A conformal image of the disc, of degree 9

The region is the image of |z| < 1 under f = z + z²/10 + z³/15 − z⁶/60 − 2z⁹/45. Bound the lowest eigenvalue λ of the continuum −∇² with a hard wall.

Bounds are rounded outwards (lower ones down, upper ones up). Gaps and percentages come from the printed bounds.

Here f′ = 1 + z/5 + z²/5 − z⁵/10 − 2z⁸/5, and 1/5 + 1/5 + 1/10 + 2/5 ≤ 1, so Re f′ > 0 and f is one-to-one. Pulled back to the disc, with z = r exp(iθ), the problem is −∇²ψ = λ|f′|²ψ. The area is π(1 + 1/50 + 1/75 + 1/600 + 4/225) ≤ 1.05278π, so with j = 2.4048255…, Faber–Krahn gives λ ≥ j²/1.05278 ≥ 5.493. The trial state 1 − r² gives λ ≤ 1/(1/6 + 1/600 + 1/1500 + 1/33600 + 2/12375) ≤ 5.911. The torsion function solves −∇²w₁ = |f′|² term by term:

source | term of w₁ | ∫source×w₁/π
1 | (1 − r²)/4 | 0.128004
r²/25 | (1 − r⁴)/400 | 0.001714
r⁴/25 | (1 − r⁶)/900 | 0.000860
r¹⁰/100 | (1 − r¹²)/14400 | 0.000062
4r¹⁶/25 | (1 − r¹⁸)/2025 | 0.000462
2r/5 × cos θ | (r − r³)/20 × cos θ | 11/6000
2r³/25 × cos θ | (r − r⁵)/300 × cos θ | 0.000184
2r²/5 × cos 2θ | (r² − r⁴)/30 × cos 2θ | 1/1800
−r⁷/25 × cos 3θ | −(r³ − r⁹)/1800 × cos 3θ | 0
2r¹³/25 × cos 3θ | (r³ − r¹⁵)/2700 × cos 3θ | 4×10⁻⁸
−r⁶/25 × cos 4θ | −(r⁴ − r⁸)/1200 × cos 4θ | 0.000001
−r⁵/5 × cos 5θ | −(r⁵ − r⁷)/120 × cos 5θ | 0.000020
−4r¹⁰/25 × cos 6θ | −(r⁶ − r¹²)/675 × cos 6θ | 0.000003
−4r⁹/25 × cos 7θ | −(r⁷ − r¹¹)/450 × cos 7θ | 0.000004
−4r⁸/5 × cos 8θ | −(r⁸ − r¹⁰)/45 × cos 8θ | 0.000099

The last column adds up to m₁ ≤ 0.13381. The disc with the same torsional rigidity πm₁ has a lower level (Kohler-Jobin), so λ ≥ j²/√(8m₁) ≥ 5.5895. Iterate −∇²wₙ₊₁ = |f′|²wₙ exactly, with mₙ = ∫|f′|²wₙ/π and m₀ = area/π. Then wₙ has the energy m₂ₙ₋₁/m₂ₙ, an upper bound, and the variance m₂ₙ₋₂/m₂ₙ − (m₂ₙ₋₁/m₂ₙ)². From below, Payne–Rayner's (∫ψ)² ≥ (4π/λ)∫ψ² gives λ²ⁿ⁺¹ ≥ 4/m₂ₙ, and Temple can use λ₂ ≥ 10.9, twice Faber–Krahn's bound (Krahn–Szegő).

n | m₂ₙ₋₁ | m₂ₙ | variance | Payne–Rayner | Temple | upper | Temple's gap/upper | time so far
1 | 0.13380136 | 0.022889307 | 11.823 | 5.5908 | 3.506 | 5.846 | 40% | 7 ms
2 | 0.0040434923 | 0.00071804461 | 0.17 | 5.6128 | 5.599 | 5.632 | 0.59% | 50 ms
3 | 0.00012763236 | 2.2690775×10⁻⁵ | 0.0058 | 5.6164 | 5.6237 | 5.62486 | 0.021% | 0.2 s

The best mixtures of the first two, three and four iterates put λ in [5.610, 5.626], [5.624563, 5.624611] and [5.624606, 5.624608]. Against the last upper bound, Faber–Krahn is 2.3% too low, and Kohler-Jobin 0.62%.